Ground-state bootstrap of a loop of three Josephson junctions

Superconducting islands 1 and 2 and the ground, 0, are joined by the junctions 1–0, 1–2 (flux phase π) and 2–0. A junction of the default area, 1, has capacitance C and Josephson energy 6, in units of e²/2C. A further capacitance C joins 1–2. H = 4nᵀc⁻¹n + V, where c is the capacitance matrix in units of C, nⱼ = −i ∂/∂φⱼ counts Cooper pairs, with no cut-off, and
  V = −6 cos φ₁ − 6 cos φ₂ + 6 cos(φ₁ − φ₂).
Bound the ground energy E₀ on both sides.

Bounds, including derived ones, are rounded outwards (lower ones down, upper ones up). Gaps and growth factors come from the printed numbers.

Here c = [3, −2; −2, 3], so the charging energy is 2.4n₁² + 3.2n₁n₂ + 2.4n₂². The ground state is invariant under (φ₁, φ₂) → (−φ₁, −φ₂) and (φ₁, φ₂) → (φ₂, φ₁). For an angle θ, write i[H, θ] = 2κm with [θ, m] = i, and V′ = i[m, V]. The stationarity of m sin tθ is the recursion 2κt⟨m cos tθ m⟩ = ⟨V′ sin tθ⟩ − ½κt³⟨cos tθ⟩. For instance, at t = 1:
  θ = φ₁: κ = 2.4, m = (3n₁ + 2n₂)/3, V′ = 6 sin φ₁ + 4 sin φ₂ − 2 sin(φ₁ − φ₂)
    ⟨m cos θ m⟩ = (15 − 6⟨cos φ₁⟩ − 5⟨cos φ₂⟩ − 15⟨cos 2φ₁⟩ − 10⟨cos(φ₁ + φ₂)⟩ + 10⟨cos(φ₁ − φ₂)⟩ + 5⟨cos(2φ₁ − φ₂)⟩)/24
  θ = φ₁ − φ₂: κ = 1.6, m = 0.5n₁ − 0.5n₂, V′ = 3 sin φ₁ − 3 sin φ₂ − 6 sin(φ₁ − φ₂)
    ⟨m cos θ m⟩ = (−30 + 15⟨cos φ₁⟩ + 15⟨cos φ₂⟩ − 8⟨cos(φ₁ − φ₂)⟩ − 15⟨cos(2φ₁ − φ₂)⟩ − 15⟨cos(φ₁ − 2φ₂)⟩ + 30⟨cos(2φ₁ − 2φ₂)⟩)/32

For a real periodic F, H is the local energy ε = (H exp F)/exp F plus a positive form in the operators ∂ⱼ − ∂ⱼF. Take
  F = 0.9 cos φ₁ + 0.9 cos φ₂ − cos(φ₁ − φ₂)
  ∂₁F = −0.9 sin φ₁ + sin(φ₁ − φ₂)
  ∂₂F = −0.9 sin φ₂ − sin(φ₁ − φ₂)
  ε = −2.744 − 3.12 cos φ₁ − 3.12 cos φ₂ + 0.972 cos 2φ₁ + 1.296 cos(φ₁ + φ₂) + 3.104 cos(φ₁ − φ₂) + 0.972 cos 2φ₂ − 0.72 cos(2φ₁ − φ₂) − 0.72 cos(φ₁ − 2φ₂) + 0.8 cos(2φ₁ − 2φ₂)
A sum of squares proves ε ≥ −6.08, so E₀ ≥ −6.08. With more harmonics,
  F = 1.07 cos φ₁ + 1.07 cos φ₂ − 0.06 cos 2φ₁ − 0.08 cos(φ₁ + φ₂) − cos(φ₁ − φ₂) − 0.06 cos 2φ₂
  ε = −3.60792 − 1.92544 cos φ₁ − 1.92544 cos φ₂ + 0.79788 cos 2φ₁ + 0.99984 cos(φ₁ + φ₂) + 2.49136 cos(φ₁ − φ₂) + 0.79788 cos 2φ₂ − 0.30816 cos 3φ₁ − 0.54784 cos(2φ₁ + φ₂) − 0.65056 cos(2φ₁ − φ₂) − 0.54784 cos(φ₁ + 2φ₂) − 0.65056 cos(φ₁ − 2φ₂) − 0.30816 cos 3φ₂ + 0.01728 cos 4φ₁ + 0.0384 cos(3φ₁ + φ₂) + 0.096 cos(3φ₁ − φ₂) + 0.04864 cos(2φ₁ + 2φ₂) + 0.77696 cos(2φ₁ − 2φ₂) + 0.0384 cos(φ₁ + 3φ₂) + 0.096 cos(φ₁ − 3φ₂) + 0.01728 cos 4φ₂
Now ε ≥ −5.81, so E₀ ≥ −5.81.

At level L, an operator O combines products of up to L of V's exponentials, and of up to L − 1 with one nⱼ. Every state has ⟨O†O⟩ ≥ 0, and the ground state is stationary and has ⟨O†[H, O]⟩ ≥ 0 too. The least and greatest ⟨H⟩ that they allow bound E₀, by exactly checked semidefinite duals. The gap is from the lower bound to the best trial energy, relative to the zero-point energy, E₀ − min V ≈ 3.64.

L | operators | lower, from ⟨O†O⟩ alone | lower | upper | gap | seconds
1 | 9 | −6.35 | −5.99 | none | 0.17 | 0.09
2 | 33 | −5.445 | −5.375 | −4.38 | 0.0031 | 0.2
3 | 75 | −5.3720 | −5.363831 | −4.83 | 8.8×10⁻⁶ | 0.8

Trial states give E₀ ≤ −4.31 (a product state) and E₀ ≤ −5.363799 (all |nⱼ| ≤ 15). The bootstrap's upper bound can't pass about −5.12, the ground energy with n shifted by (0, 0.5), whose commutators are the same. With constraints left out at level 2:

restriction | lower | distance from the best trial energy grows by
no exponential multiplies an nⱼ | −5.47 | ×9.5
⟨O†[H, O]⟩ ≥ 0 only at level 1, stationarity kept | −5.439 | ×6.7
no product of two exponentials | −5.49 | ×11
no new operator uses φ₁ or φ₂ | −5.67 | ×27
no new operator uses φ₁ − φ₂ | −5.452 | ×7.9

The constraints bound other means too. The last two columns are uncertified.

mean of | certified at level 2, with ⟨H⟩ ≤ the trial energy | an optimum of ⟨O†O⟩ ≥ 0 at level 1 | product state
cos φ₁ | [0.290, 0.333] | 0.38 | 0.50
cos(φ₁ − φ₂) | [−0.530, −0.454] | −0.48 | −0.034
n₁² | [0.469, 0.542] | 0.38 | 0.39
n₁n₂ | [−0.380, −0.298] | −0.22 | 0 within 10⁻⁴

O = −0.6 sin φ₁ + 0.6 sin φ₂ − sin(φ₁ − φ₂) has zero mean, ⟨O[H, O]⟩ ≤ 1.697 and ⟨O²⟩ ≥ 1.954, so E₁ − E₀ ≤ 0.869 (diagonalization gives 0.695). With a flux phase of 0 on junction 1–2 instead, level 2 and a trial state put E₀ in [−12.1329, −12.1291], lower by at least 6.76. With a flux phase of π/2 on junction 1–2 instead, level 2 and a trial state put E₀ in [−10.1607, −10.1574], lower by at least 4.79. The harmonic approximation min V + ½Σω, with min V ≈ −9 and ω ≈ 3.79, 4.90, gives −4.655, which is provably too high.